Laser alignment of 1,2-difluorobenzene at 5 GW/cm²

Treat 1,2-difluorobenzene (SMILES Fc1ccccc1F) as a rigid rotor with polarizabilities 12.39, 12.04 and 6.22 Å³ along its principal axes of inertia a, b and c (B3LYP/def2-SVPD), in a linearly polarized, nonresonant laser. With no angular momentum about the polarization, a state is a function of the polarization's direction n = (x, y, z) in that frame. In GHz, with L = −i n×∇ on the unit sphere, rounded rotational constants, a coupling of 0.3163 per Å³·GW/cm² and an isotropic shift dropped,

H = 3.25 L_x² + 2.22 L_y² + 1.32 L_z² − 9.76x² − 9.2y².

Ignoring nuclear spin, bound the ground level E, the distance δ to the lowest level that is odd under n → −n, and the alignment ⟨x²⟩. All claims are about this model, not about experiment.

Bounds, including derived ones, are rounded outwards (lower ones down, upper ones up). Percentages come from the printed numbers.

Write X = x², Y = y² and Z = z², so that X + Y + Z = 1. Since ‖(iL_x − w·yz)ψ‖² ≥ 0, L_x² ≥ w(Z − Y) − w²YZ for any real w, and cyclically for the other axes. The choices w = (−0.84, 1.17, −0.32) give

3.25 L_x² ≥ −2.73(Z − Y) − 2.2932YZ,
2.22 L_y² ≥ 2.5974(X − Z) − 3.038958ZX,
1.32 L_z² ≥ −0.4224(Y − X) − 0.135168XY,

so H ≥ U ≈ −6.7402X − 6.8924Y − 5.3274Z − 2.2932YZ − 3.039ZX − 0.1352XY. A quadratic on a triangle is lowest at a corner, or at a stationary point of an edge or of the inside. The corners give −6.7402, −6.8924 and −5.3274, and the stationary points −6.9502 at (0, 0.841, 0.159), −6.9577 at (0.732, 0, 0.268) and −6.9671 at (0.423, 0.362, 0.215). Hence E ≥ −6.968, where the potential alone gives −9.76.

The table shows what each square is worth, with the other w's optimized again. If the w's add to zero, U is the local energy of the exponential of a quadratic form, as in Barta's method. Slack is the distance to the best upper bound below, −6.7708305, relative to the zero-point energy 2.99.

choice | bound | slack
all three free | −6.968 | 6.6%
sum zero: (−0.84, 1.16, −0.32) | −6.968 | 6.6%
without 3.25 L_x² | −7.86 | 36%
without 2.22 L_y² | −7.87 | 37%
without 1.32 L_z² | −7.105 | 11%

Here the third free parameter gains almost nothing over Barta's form.

From above, a constant has energy −18.96/3, so E ≤ −6.320, too high by 15% of the zero-point energy. To converge, keep the spherical harmonics of one parity up to degree J (Ritz's upper bound), and among the rest replace the potential by −9.76. That lowers H and leaves only degree J + 2 coupled, while higher degrees lie above 1.32(J + 4)(J + 5) − 9.76.

J (even, odd) | E | odd level | δ | time
0, 1 | [−6.95, −6.32] | [−4.35, −4.15] | [1.97, 2.80] | 9 ms
2, 3 | [−6.7712, −6.7679] | [−4.31491, −4.31441] | [2.4529, 2.4568] | 10 ms
4, 5 | [−6.7708338, −6.7708305] | [−4.31486731, −4.31486700] | [2.45596, 2.45597] | 10 ms

This passes the three squares at J = 0. Without the laser δ would be 3.54, so it is now 0.69 of that. E is concave in the coefficient 9.76 of −x², with slope −⟨x²⟩. It is at least −6.7306 at 9.66 and −6.81129 at 9.86, and at most −6.77083 midway. So (−6.7306 + 6.77083)/0.1 ≤ ⟨x²⟩ ≤ (−6.77083 + 6.81129)/0.1, and the a axis of 1,2-difluorobenzene has 0.4023 ≤ ⟨x²⟩ ≤ 0.4046. The last Ritz state has means (0.403, 0.351, 0.246) for (X, Y, Z), uncertified.

Gaps and ratios use the printed bounds unless stated. Intermediate decimals and uncertified values are each rounded from full precision.